Rydberg blockade on a 28-site patch of the honeycomb lattice, at detuning Δ = 1

28 atoms sit on a triangular grid of spacing 1 (dots are empty):
 .   .   .   1   .   .   .
   .   .   .   2   3   .
 4   .   5   6   .   7   8
   9  10   .  11  12   .
13   .  14  15   .  16   .
  17  18   .  19  20   .
21   .  22  23   .  24  25
   .   .   .  26  27   .
 .   .   .  28   .   .   .
A radius of 2.3 blockades 111 pairs. No such pair may be doubly excited. In units of half the Rabi frequency, H = −Σ σˣᵢ − Δk on the allowed configurations, where k counts excited atoms and Δ = 1. Bound the lowest energy E₀.

Bounds, including those on Hψ/ψ, ⟨k⟩ and the cliques' levels, are rounded outwards (lower ones down, upper ones up). Widths come from the printed bounds.

Keeping the blockade only inside the cliques {1,2,5,6}, {3,7,8,12}, {4,9,10,13}, {11,14,15,19}, {16,20,24,25}, {17,18,21,22}, {23,26,27,28} enlarges the space, which can only lower the energy. Each clique is then a superatom whose drive grows as √size, with lowest level −(1 + √(1 + 4×4))/2 > −2.562, so E₀ ≥ −7×2.562 = −17.934.

Off-diagonal elements are ≤ 0, so E₀ ≥ min Hψ/ψ for any ψ > 0 (Barta). The N(k) configurations with k excitations leave at most F(k) atoms free to be excited. Take ψ = 0.64ᵏ. Then Hψ/ψ (last column) is lowest for an excited set that leaves the most free:
k | N | such a set | its free atoms | F | −k/0.64 − k − 0.64F ≥
0 | 1 | {} | {1…28} | 28 | −17.92
1 | 28 | {1} | {4,7…28} | 23 | −17.29
2 | 267 | {1,4} | {7,8,11,12,14…28} | 19 | −17.29
3 | 1091 | {1,4,8} | {11,14,15,17…28} | 15 | −17.29
4 | 1961 | {1,4,8,21} | {11,14,15,19,20,23…28} | 11 | −17.29
5 | 1512 | {1,4,8,11,25} | {17,18,21,22,23,26,28} | 7 | −17.3
6 | 501 | {1,4,8,21,25,28} | {11,14,15,19} | 4 | −17.94
7 | 72 | {1,4,7,14,20,21,28} | {} | 0 | −17.94
So this ψ gives E₀ ≥ −17.94. From above, ψ = 0.65ᵏ weights the rows by N×0.4225ᵏ ≈ 1, 11.8, 47.7, 82.3, 62.5, 20.4, 2.85, 0.173. The unrounded weights give ⟨k⟩ ≥ 3.1667, so E₀ ≤ −(1 + 2/0.65)⟨k⟩ ≤ −12.91.

Now let ψ be any function of k. Barta gives E₀ ≥ −17.41 if every ratio r(k) = ψ(k+1)/ψ(k) has F(k)r(k) ≤ 17.41 − k − k/r(k−1). Rounding each down:
  r(0) = 17.41/28 → 0.621
  r(1) = (17.41 − 1 − 1/0.621)/23 → 0.643
  r(2) = (17.41 − 2 − 2/0.643)/19 → 0.647
  r(3) = (17.41 − 3 − 3/0.647)/15 → 0.651
  r(4) = (17.41 − 4 − 4/0.651)/11 → 0.66
  r(5) = (17.41 − 5 − 5/0.66)/7 → 0.69
  r(6) = (17.41 − 6 − 6/0.69)/4 → 0.678
and finally 17.41 − 7 − 7/0.678 ≈ 0.086 ≥ 0. This is a tridiagonal eigenproblem with squared off-diagonals (k+1)F(k) = 28, 46, 57, 60, 55, 42, 28. Rayleigh's upper bound replaces F(k) by its mean (k+1)N(k+1)/N(k), giving 28, 2²×267/28 ≈ 38.1, 3²×1091/267 ≈ 36.8, 4²×1961/1091 ≈ 28.8, 5²×1512/1961 ≈ 19.3, 6²×501/1512 ≈ 11.9, 7²×72/501 ≈ 7.04.

Or each excited atom brings its own factor:
atoms | neighbours | factor | true occupation ≈
1, 4, 8, 21, 25, 28 | 1: {2,3,5,6} | 0.93 | 0.46
2, 7, 9, 17, 24, 26 | 2: {1,3,5,6,7,11,12} | 0.58 | 0.11
3, 13, 27 | 3: {1,2,6,7,8,11,12} | 0.54 | 0.02
5, 16, 22 | 5: {1,2,4,6,9,10,11,14,15} | 0.54 | 0.01
6, 10, 12, 18, 20, 23 | 6: {1,2,3,5,7,10,11,12,14,15} | 0.42 | 0.03
11, 14, 19 | 11: {2,3,5,6,7,10,12,14,15,16,19,20} | 0.59 | 0.10
15 | 15: {5,6,10,11,12,14,16,18,19,20,22,23} | 0.57 | 0.16
Of the 5433 configurations, none is worse than the first of these three:
  none excited, all free: −6×0.93 − 6×0.58 − 6×0.54 − 6×0.42 − 3×0.59 − 0.57 ≥ −17.160
  {1,4,7,15,17,25,26} excited, none free: −7 − 3/0.93 − 3/0.58 − 1/0.57 ≥ −17.153
  {3,5,13,16,22,27} excited, none free: −6 − 6/0.54 ≥ −17.112
So E₀ ≥ −17.160, against −17.94 with one factor.

Barta's and Rayleigh's bounds, each optimized separately, with parameters counted after symmetry and widths relative to the 7.1528 that driving provably gains below −7:
  ψ(k), from the two tridiagonal eigenvalues (7 parameters): [−17.4016, −13.0427], 61%
  a factor per excited atom (7 parameters): [−17.1306, −14.0619], 43%
  × a function of k (13 parameters): [−15.7060, −14.0780], 23%
  × a factor per free atom (20 parameters, 0.2 s): [−14.5082, −14.1454], 5.1%
  × pair factors at distance 2 in the blockade graph (45 parameters, 0.8 s): [−14.3267, −14.1486], 2.5%
  eigenvector (all 5433 configurations): [−14.1529, −14.1528]

Elsewhere ψ(k) gives [−5.67, −5.07] at Δ = −4, [−13.54, −10.35] at Δ = 0, [−22.15, −17.27] at Δ = 2 and [−141.38, −140.35] at Δ = 20. For large Δ the ends approach −7Δ − 28/Δ and −7Δ − 7.04/Δ.